Two bosons in a double well, in one dimension

Two bosons (ħ = m = 1) move in the continuum on the whole line, in the potential v(x) = −5 exp(−(x + 1.5)²) − 4 exp(−(x − 1.5)²). They have the Rydberg-dressed repulsion w(r) = 0.5/[1 + r⁶]. E is the lowest level, and E′ the second level.

Bounds, including those on v and orbital energies, are rounded outwards (lower ones down, upper ones up). Gaps come from the printed numbers.

Cutting the line at ±7 with Neumann conditions can only lower E, and v ≥ −0.001 outside. With one or two particles out there, their repulsion dropped and the rest bounded as below, the energy is at least −3.616 − 0.001 = −3.617 or −2 × 0.001 = −0.002. So a lower bound for |x| < 7 holds on the whole line, up to −3.617.

Inside the cuts, orbitals 1 to 5 have energies of at least −3.616, −2.787, −1.361, −0.751, −0.018. Dropping w gives E ≥ −2 × 3.616 = −7.232.

A preliminary trial state gives E ≤ −6.8. Bazley's inequality w ≥ P[P(w + c)⁻¹P]⁻¹P − c holds for any projection P and shift c > 0. If P keeps the orbital products with energy under the cutoff −6.8 + c, all others stay at or above −6.8, and a finite matrix gives the bound. For the orbitals (1,1) alone, ⟨w⟩ ≈ 0.427 would become 1/0.7082 − 1 ≈ 0.412 at c = 1. The cutoff −5.8 keeps (1,1) and (1,2), where 1/(w + 1) ≈ [[0.708, −0.014], [−0.014, 0.994]]. From unrounded entries and orbital energies, H becomes [[−6.818, 0.020], [0.020, −6.396]], which gives −6.819. The best trial state's main configurations in the first eight orbitals have these uncertified weights.
orbitals | energy | in that matrix's lowest state | in the best trial state (hard-wall orbitals)
(1,1) | −2 × 3.616 = −7.232 | 0.9979 | 0.9966
(1,2) | −3.616 − 2.787 = −6.403 | 0.0021 | 0.0024
(3,3) | −2 × 1.361 = −2.722 | left out | 0.0003
(1,5) | −3.616 − 0.018 = −3.634 | left out | 0.0003
all others | – | under 0.0005 | 0.0004

Rayleigh–Ritz with walls at ±7 gives upper bounds, and gaps are relative to w's effect, 0.424.
c | cutoff | Neumann states | lower | upper | gap | time
1 | −5.8 | 2 | −6.819 | −6.804 | 3.5% | 30 ms
3 | −3.8 | 6 | −6.8099 | −6.8050 | 1.2% | 30 ms
5 | −1.8 | 21 | −6.80866 | −6.80798 | 0.16% | 30 ms
10 | 3.2 | 97 | −6.80846 | −6.80834 | 0.028% | 40 ms
30 | 23.2 | 423 | −6.8083952 | −6.8083856 | 0.0023% | 0.19 s
At the fixed cutoff 3.2, c = 0.5 gives −6.809778, c = 5 gives −6.808553, c = 10 gives −6.808452 and c = 11 gives only the omitted states' 3.2 − 11 = −7.8. Altogether −6.8083952 ≤ E ≤ −6.8083856.

The same method encloses the other states.
state | bound without w (inside the cuts) | main orbitals and weight | lower | upper | minus E
second level | −6.403 | (1,2), over 99% | −6.3942629 | −6.3942552 | [0.4141227, 0.4141400]
third level | −5.574 | (2,2), over 99% | −5.1682633 | −5.1682545 | [1.6401223, 1.6401407]

Other repulsions give:
w | E | E′ − E
0.05/[1 + r⁶] | [−7.18777, −7.18776] | [0.78678, 0.78680]
0.125/[1 + r⁶] | [−7.12396, −7.12395] | [0.72402, 0.72404]
0.25/[1 + r⁶] | [−7.01807, −7.01806] | [0.61990, 0.61992]
0.75/[1 + r⁶] | [−6.60343, −6.60341] | [0.21529, 0.21532]